A spin glass with unequal bonds on the triangular lattice, repeating every 20 sites

The infinite triangular lattice consists of the integer points (x, y), with metric R² = x² + xy + y². Spins σ = ±1 have H = −Σ J σσ′, with bonds on the pairs at R² = 1. The couplings have periods (5,0) and (0,4). Counting x from 0 along each row, the rows y = 0 to 3 of a cell are abcde, fghij, klmno, pqrst. Two letters name a bond, which may cross into the next cell. Unless listed, J = 1.

Sample 1: J = −1 on ab, ae, br, cs, dh, et, gh, jo; J = −2 on fg, gl, lm, ot, pt; J = 2 on bq, cr, di, ei, ej, im, jn, lq, mr, nr, os; J = −3 on kp, mn; J = 3 on af, aj, aq, bc, bg, de, gk, hi, hm, kl, pq, rs.
Sample 2: J = −1 on ap, aq, br, cs, di, gh, ij, im, jn, ko, ns, os, qr, rs; J = −2 on bf, fk; J = 2 on de, dh, ds, lp, lq, pq, pt; J = −3 on aj, gl, st; J = 3 on cd, ei, ep, fg, mn, mq, nr.
Sample 3: J = −1 on ab, bq, di, fg, ko, pt; J = −2 on br, kl, no, ns, ot; J = 2 on ae, dh, fj, fo, hl, kt, mn, mq, pq, st; J = −3 on aj, cs, et, ij, jn; J = 3 on af, bf, bg, ch, dt, ei, ep, im, in, jo, lp, rs.
Sample 4: J = −1 on ae, af, ap, aq, bg, cs, dt, ej, et, in, kl, lm, mn, no, pq; J = −2 on bc, gl, ot; J = 2 on cg, ep, jn, lq, ns; J = −3 on cd, ch, ei, fg, rs; J = 3 on ab, aj, br, dh, gk, ij, jo, ko, mr.

Bound each sample's ground-state energy per cell, E₀, over all configurations of the infinite lattice.

Per cell, E = −S + 2W, where S is the sum of the strengths |J|, and W is that sum over the broken (positive) terms. A loop with a negative product of J is frustrated: it must break a bond. If such loops are weighted so that those through each term add to at most its strength, their total weight is at most W. Those tried here repeat no letter, and loops must close in the infinite lattice.

Sample 1 has S = 104. Its shortest candidates have 3 terms (abf, abq, aej, aep, bcr, bfg, bqr, cdh, cds, cgh, crs, det, dhi, fgk, fjo, gkl, hlm, imn, jno, klp, kot, lmq, mnr, ost), and the best weights give W ≥ 20. Breaking ab, ae, bf, br, cg, cs, dh, dt, fk, gl, hl, in, jo, ko, lp, mq, mr, st in every cell would pay for these, but gives bchg no break. Allowing up to 4, 5, 6, 7 terms (62, 108, 254, 688 candidates) gives 20, 43/2, 43/2, 22.
The certificate puts weight 2 on gkl; 1 on abq, aej, bfg, bcr, crs, dhi, hlm, imn, jno, klp, mnr, dets, dept, fkto, ijnm, kotp, lmrq, afgbq, bcdihg, cgkpqmh. So E₀ ≥ −104 + 2·22 = −60.
Setting σ = +1 only on b, c, g, k, t breaks ae, bf, bq, cd, ch, cr, dh, dt, fk, jo, kl, ko, lm, mn, st, so W = 22 and E₀ = −60. The shortest loops proved 91% of W. A ground state can break terms with spare strength only at zero density, and here these are af, aj, ap, aq, bc, de, ei, ej, fj, hi, hm, lq, nr, ns, os, pq, rs.

Sample 2 has S = 89. Its shortest candidates have 3 terms (abf, abq, aej, aep, afj, bcr, bfg, cds, cgh, dei, dhi, dst, eij, fgk, gkl, him, imn, jno, kot, mqr), and the best weights give W ≥ 15. Breaking ab, ae, bc, bg, cg, cs, di, dt, fj, gk, ij, im, jn, ko, mr in every cell would pay for these, but gives afoj no break. Allowing up to 4, 5 terms (54, 116 candidates) gives 31/2, 16.
The certificate puts weight 1 on afj, abq, aep, bfg, bcr, cgh, cds, dst, dei, eij, gkl, him, jno, mqr, kotp, fktso. So E₀ ≥ −89 + 2·16 = −57.
Setting σ = +1 only on f, g, j, s breaks af, ap, aq, bg, br, cg, di, ds, ej, fo, gk, im, jo, ko, qr, so W = 16 and E₀ = −57. The shortest loops proved 94% of W. Strength is spare on aj, bf, cd, de, dh, ei, ep, et, fg, fk, gl, hl, in, lm, lp, lq, mn, mq, nr, ns, pq, pt, rs, st.

Sample 3 has S = 109. Its shortest candidates have 3 terms (abf, aej, afj, bcr, bfg, cds, crs, dei, det, dhi, eij, fgk, fko, gkl, klp, kpt, nrs, ost), and the best weights give W ≥ 14. Breaking ab, cd, cr, de, ej, fg, fj, gl, hi, ko, kp, nr, os in every cell would pay for these, but gives afbq no break. Allowing up to 4 terms (42 candidates) gives 16.
The certificate puts weight 2 on afj; 1 on abf, bfg, bcr, dhi, det, eij, fko, gkl, klp, nrs, ost, chds, cdts, mnsr. So E₀ ≥ −109 + 2·16 = −77.
Setting σ = +1 only on a, d, j, k, o, and reversing all spins with each step of (5,0) or (0,4), breaks af, cd, cr, de, dh, ej, fg, fk, gk, kp, ns, os, so W = 16 and E₀ = −77. The shortest loops proved 88% of W.

Sample 4 has S = 96. Its shortest candidates have 3 terms (abf, abq, afj, apq, bcr, cgh, dei, dst, ept, fgk, ghl, hlm, ijn, jno, klp, kot, lmq, lpq, mnr, nos, nrs, ost), and the best weights give W ≥ 14. Breaking af, aq, cr, de, et, fk, gh, in, kt, lm, lp, no, nr, st in every cell would pay for these, but gives bcsr no break. Allowing up to 4, 5 terms (56, 122 candidates) gives 17, 18.
The certificate puts weight 1 on apq, abf, bcr, cgh, dst, dei, ept, fgk, ijn, klp, kot, lmq, nrs, nos, bcsr, fgko, ijnm, fgkoj. So E₀ ≥ −96 + 2·18 = −60.
Setting σ = −1 only on c, e, g, k, n, p, s, t breaks af, aq, cr, cs, de, ds, et, fk, gh, jn, ko, lm, lp, nr, os, so W = 18 and E₀ = −60. The shortest loops proved 78% of W. Strength is spare on ab, ae, aj, bg, bq, br, cd, cg, ch, dh, ei, ej, ep, gl, hi, hl, hm, ij, jo, lq, mr, ot, qr, rs.

All this took 0.5 s, with the cell's loops already listed.